Proving the ground-state spin of a dimer of σ-bonded four-orbital ions with nine electrons as the crystal field varies

The cluster has eight orbitals and nine electrons, with model parameters in eV:
- ions A and B: orbitals σ, a, b and c at ε = 0, with a, b and c raised by 0.5; U = 5, J = 0.8
Each atom has Σ εᵢnᵢ + U Σ nᵢ↑nᵢ↓, plus Kanamori's (U − 5J/2)nᵢnⱼ − 2J Sᵢ·Sⱼ + J(c†ᵢ↑c†ᵢ↓cⱼ↓cⱼ↑ + h.c.) for each pair of its orbitals. The hopping −t Σσ (c†ᵢσ cⱼσ + h.c.) has t = 1.4 for A(σ)–B(σ).

Let H(λ) be this Hamiltonian with λ eV added to the levels of A(a) and B(a). E(S) is the finite model's lowest energy with nine electrons and total spin S. Which spin is lowest at each point of 2 ≤ λ ≤ 5?

Lower bounds are rounded down (after a tiny safety margin that can shift even round values), intervals where the spin is proved are rounded inwards, and those that contain a crossing outwards. Percentages come from the printed intervals.

Values on a grid prove nothing in between, but each E is a minimum of functions linear in λ, and so is concave. It therefore lies above the chord through any two lower bounds, between their points, and below the straight line ⟨H(λ)⟩ of any one trial state, whose slope is that state's occupation of the raised orbitals. The lower bounds below come from verified Cholesky factorizations (the numbers of multiplets are 1344 for S = 3/2, 216 for S = 5/2 and eight for S = 7/2; 20 s in all), and the lines from the lowest state at each point, rounded upwards.

λ | E(3/2) ≥ | line above E(3/2) | E(5/2) ≥ | line above E(5/2) | E(7/2) ≥ | line above E(7/2) | other spins ≥
2 | 52.3999 | 48.4001 + 2.0001λ | 52.1928 | 48.1929 + 2.0001λ | 51.9999 | 48.0001 + 2.0001λ | 52.6251
3 | 54.3999 | 48.4001 + 2.0001λ | 54.1928 | 48.1929 + 2.0001λ | 53.9999 | 48.0001 + 2.0001λ | 54.6251
3.38 | 54.9589 | 54.7521 + 0.0613λ | 54.7943 | 51.3054 + 1.0323λ | 54.7599 | 48.0001 + 2.0001λ | 55.2295
3.5 | 54.9661 | 54.7645 + 0.0577λ | 54.9180 | 51.3117 + 1.0305λ | 54.9999 | 48.0001 + 2.0001λ | 55.2367
4 | 54.9917 | 54.8094 + 0.0457λ | 55.4316 | 51.335 + 1.0242λ | 55.9999 | 48.0001 + 2.0001λ | 55.2624
5 | 55.0291 | 54.876 + 0.0307λ | 56.4515 | 51.3698 + 1.0164λ | 57.9999 | 48.0001 + 2.0001λ | 55.3000

The lines above E(3/2) from λ = 4 and 5 meet at λ ≈ 4.440, at a height of 55.0123. The nearest rival chord, under the other spins, is at 55.2789 there and clears both ends too, so S = 3/2 on that whole interval. Between λ = 3.38 and 3.5, the chord under E(5/2) minus the line 48.0001 + 2.0001λ above E(7/2) goes from 0.033862 to −0.08245, which gives S = 7/2 from 3.38 up to 3.4149. Between λ = 3.5 and 4, the chord under E(3/2) minus the line 51.3117 + 1.0305λ above E(5/2) goes from 0.04765 to −0.4420, which gives S = 5/2 from 3.5 up to 3.5486. Between λ = 4 and 3.5, the chord under E(5/2) minus the line 54.8094 + 0.0457λ above E(3/2) goes from 0.4394 to −0.05135, which gives S = 3/2 from 4 down to 3.553. The points were chosen one at a time, each near the middle of a long stretch that was still open. Using every interval's chords and the lines from its two ends, they decide this much:

point added | proved | share of the range left open
2 and 5 | S = 7/2 on (2, 2.33); S = 3/2 on (4.69, 5) | 79%
4 | S = 7/2 on (2, 2.5); S = 3/2 on (3.79, 5) | 43%
3 | S = 7/2 on (2, 3.25); S = 3/2 on (3.64, 5) | 13%
3.5 | S = 7/2 on (2, 3.35); S = 5/2 on (3.42, 3.54); S = 3/2 on (3.55, 5) | 2.7%
3.38 | S = 7/2 on (2, 3.4149); S = 5/2 on (3.4159, 3.5486); S = 3/2 on (3.55, 5) | 0.080%

The octet and the sextet cross somewhere in 3.4149 ≤ λ ≤ 3.4159. At λ = 3.38 their lines' slopes are 2.0001 and 1.0323, so raising λ favours the sextet. The sextet and the quartet cross somewhere in 3.5486 ≤ λ ≤ 3.5500. At λ = 3.5 their lines' slopes are 1.0305 and 0.0577, so raising λ favours the quartet.